A moment bootstrap for the ionic Hubbard model on the two-leg ladder at n = 7/4

Spin-½ electrons move on an infinite one-dimensional lattice with sites A, B, C and D in each cell. Each cell's bonds, with the far end's cell offset in brackets, are of two types:
  α (legs): A–C, B–D, C–A(1), D–B(1)
  β (rungs): A–B, C–D
Each site has three bonds.

  H = −Σ_bonds t T_ij + Σ_sites [U d_i + ε n_i],

with T_ij = Σ_σ (c†_iσ c_jσ + h.c.), n_i = n_i↑ + n_i↓ and d_i = n_i↑ n_i↓. Here t = 1 and U = 4; ε = 1 on A and D; ε = −1 on B and C. There are n = 7/4 electrons per site, or 7 per cell, and e is the ground-state energy per site. Which families of operators raise the lower bound on e most?

Bounds on e are rounded outwards (lower ones down, upper ones up). Gaps and percentages come from the rounded bounds.

For any operators O_a, the matrix ⟨O_a† O_b⟩ is positive semidefinite. The expectation values (moments) of a ground state averaged over the symmetries of H obey this. So the least energy of all symmetric moments that do, and that have the given density, is a lower bound, which a sum of squares certifies. Sites are named by position, so B1 is site B of cell 1. The equations of motion
  [c↑(A1), H] = −[c↑(C0) + c↑(B1) + c↑(C1)] + c↑(A1) + 4 n↓(A1) c↑(A1),
  [c↑(B1), H] = −[c↑(D0) + c↑(A1) + c↑(B1) + c↑(D1)] + 4 n↓(B1) c↑(B1)
suggest which O to try.

Positive density matrices on single bonds, kept throughout, give e ≥ 2.20943. At that optimum the amplitudes g = ⟨c†_i↑ c_j↑⟩ around site A have Σg² = 3 × 0.119² ≈ 0.042, within Pauli's limit ⟨n↑⟩(1 − ⟨n↑⟩) = 0.836 × 0.164 ≈ 0.137. Operators are taken from windows: those of radius 0 to 5, counted in bonds, around the site B0 hold 1, 4, 8, 12, 16 and 20 sites. Taking as O every c_i and c†_i in the largest window gives 2.25101. That optimum has Σg² = 2 × 0.107² + 0.118² ≈ 0.037. The site is empty, spin up, spin down or doubly occupied with probabilities 0, 0.1665, 0.1665 and 0.667, for which Cauchy–Schwarz allows 0.1665(√0 + √0.667)² ≈ 0.111. Adding b_iσ = (2n_i,−σ − 1)c_iσ gives 2.26505. With windows of radius 0, 1, 2, 3 and 5 this bound is 2.20943, 2.20943, 2.21923, 2.25709 and 2.26505.

Upper bounds come from trial states. Uncorrelated sites, filled at random so as to minimize just the on-site terms, have energy 2.75. A Hartree–Fock state in a doubled cell (local spins up to 0.08, hardly any net spin) gives e ≤ 2.32354. Matrix-product states of bond dimension 16, 40 and 100 give e ≤ 2.29718, 2.29468 and 2.29425. A gap is the distance from a lower bound to 2.29425, relative to the energy 2.75 − 2.29425 = 0.45575 gained over the uncorrelated sites.

Each round now tries every remaining family and keeps the best. One-site operators fill the window of radius 2, and the others that of radius 1, which has 3 bonds. Here a pair i, j is a bond; a triple i, j, k is any three connected sites; l is two bonds from i; ñ_i = n_i − 1; S is the spin. Adjoints and all spin components are included. The 3-site ρ is the density matrix of the sites A0 B0 C0, A0 B0 D0, A0 C0 A1 and B0 D0 B1. A ground state also has ⟨[H, O]⟩ = 0, which is tried for number-conserving O of low degree whose equation needs no new moments. Each entry is the rise of the rounded lower bound, in percent of the distance 0.02920 from 2.26505 to the upper bound, and 0 stands for anything under 0.05.
family | new moments at first | round 1 | round 2 | round 3 | round 4 | round 5 | round 6
{n_i, n_i², S_i, c†_i c_j} | 67 | 0 | 0 | 0.3 | 0 | 0 | 0
{c_i c_i, c_i c_j} | 21 | 0 | 0 | 0.2 | 0 | 0 | 0
ñ_i c_j | 115 | 16.1 | 5.8 | 3.0 | 1.2 | 0.6 | 0.7
S_i c_j | 115 | 27.8 | kept | kept | kept | kept | kept
c†_i c_j c_j | 114 | 0.2 | 4.1 | 2.2 | 1.1 | 1.0 | 0.9
ñ_i ñ_j | 4 | 0 | 0 | 0 | 0 | 0 | 0
c†_i c_j c_k | 362 | 21.0 | 14.9 | kept | kept | kept | kept
c_i c_j c_k | 28 | 0 | 0 | 1.7 | 0.3 | 0 | 0
S_i c_l | 82 | 22.1 | 14.4 | 4.0 | kept | kept | kept
3-site ρ | 240 | 0.9 | 6.2 | 4.0 | 2.0 | kept | kept
⟨[H, O]⟩ = 0 | 0 | 0.8 | 1.5 | 1.2 | 1.2 | 1.6 | kept
Once S_i c_j is in, the gain from 3-site ρ grows from 0.9% to 6.2%. Once S_i c_j is in, the gain from c†_i c_j c_j grows from 0.2% to 4.1%. Most of what S_i c_l offered in round 2 is also supplied by c†_i c_j c_k.

In the ladder each row adds to those above it. The last columns are some uncertified means at one optimum. Sums and limits use their unrounded values.
added | moments | largest matrix | seconds for this solve alone | lower bound | gap | d_i on A and D | d_i on B and C | T_ij on α | T_ij on β | S_i·S_j on β | Σg² | its Cauchy–Schwarz limit
bonds only | 24 | 4 | <0.1 | 2.20943 | 19% | 0.671 | 0.829 | 0.474 | 0.474 | 0.000 | 0.042 | 0.110
c_i | 50 | 20 | <0.1 | 2.25101 | 9.5% | 0.667 | 0.833 | 0.430 | 0.471 | 0.000 | 0.037 | 0.111
b_i | 110 | 40 | <0.1 | 2.26505 | 6.4% | 0.669 | 0.831 | 0.418 | 0.473 | −0.0004 | 0.036 | 0.115
S_i c_j | 225 | 46 | 0.1 | 2.27316 | 4.6% | 0.668 | 0.835 | 0.416 | 0.467 | −0.006 | 0.035 | 0.122
c†_i c_j c_k | 591 | 64 | 0.8 | 2.27752 | 3.7% | 0.671 | 0.834 | 0.420 | 0.461 | −0.012 | 0.035 | 0.125
S_i c_l | 675 | 70 | 0.8 | 2.27870 | 3.4% | 0.672 | 0.834 | 0.419 | 0.462 | −0.012 | 0.035 | 0.126
3-site ρ | 837 | 70 | 1 | 2.27927 | 3.3% | 0.672 | 0.834 | 0.419 | 0.462 | −0.013 | 0.035 | 0.126
⟨[H, O]⟩ = 0 | 837 | 70 | 1 | 2.27973 | 3.2% | 0.671 | 0.836 | 0.418 | 0.462 | −0.013 | 0.035 | 0.128
c†_i c_j c_j | 921 | 76 | 2 | 2.28000 | 3.1% | 0.671 | 0.836 | 0.419 | 0.463 | −0.013 | 0.035 | 0.128
all the others at once | 1045 | 82 | 2 | 2.28033 | 3.1% | 0.671 | 0.836 | 0.419 | 0.463 | −0.013 | 0.035 | 0.128

From the bound 2.28000 after round 6, leaving out c_i costs 0.02063; b_i costs 0.00336; c†_i c_j c_k costs 0.00065; ⟨[H, O]⟩ = 0 costs 0.00045; 3-site ρ costs 0.00044; S_i c_j costs 0.00032; S_i c_l costs 0.00028; c†_i c_j c_j costs 0.00027.

The gap 0.01392 of the best bound splits among the terms of H by the difference of their uncertified means:
term | coefficient per site | mean in the bound | in the best trial state | part of the gap
d_i on A and D | 2 | 0.6713 | 0.6730 | 0.0034
n_i on A and D | 0.5 | 1.6664 | 1.6661 | −0.0002
d_i on B and C | 2 | 0.8357 | 0.8369 | 0.0024
n_i on B and C | −0.5 | 1.8336 | 1.8339 | −0.0002
T_ij on α bonds | −1 | 0.4186 | 0.4125 | 0.0061
T_ij on β bonds | −0.5 | 0.4631 | 0.4583 | 0.0024

Result: 2.28033 ≤ e ≤ 2.29425, a gap of 3.1%. The best mean-field energy found, 2.32354, is too high by 0.02929 to 0.04321.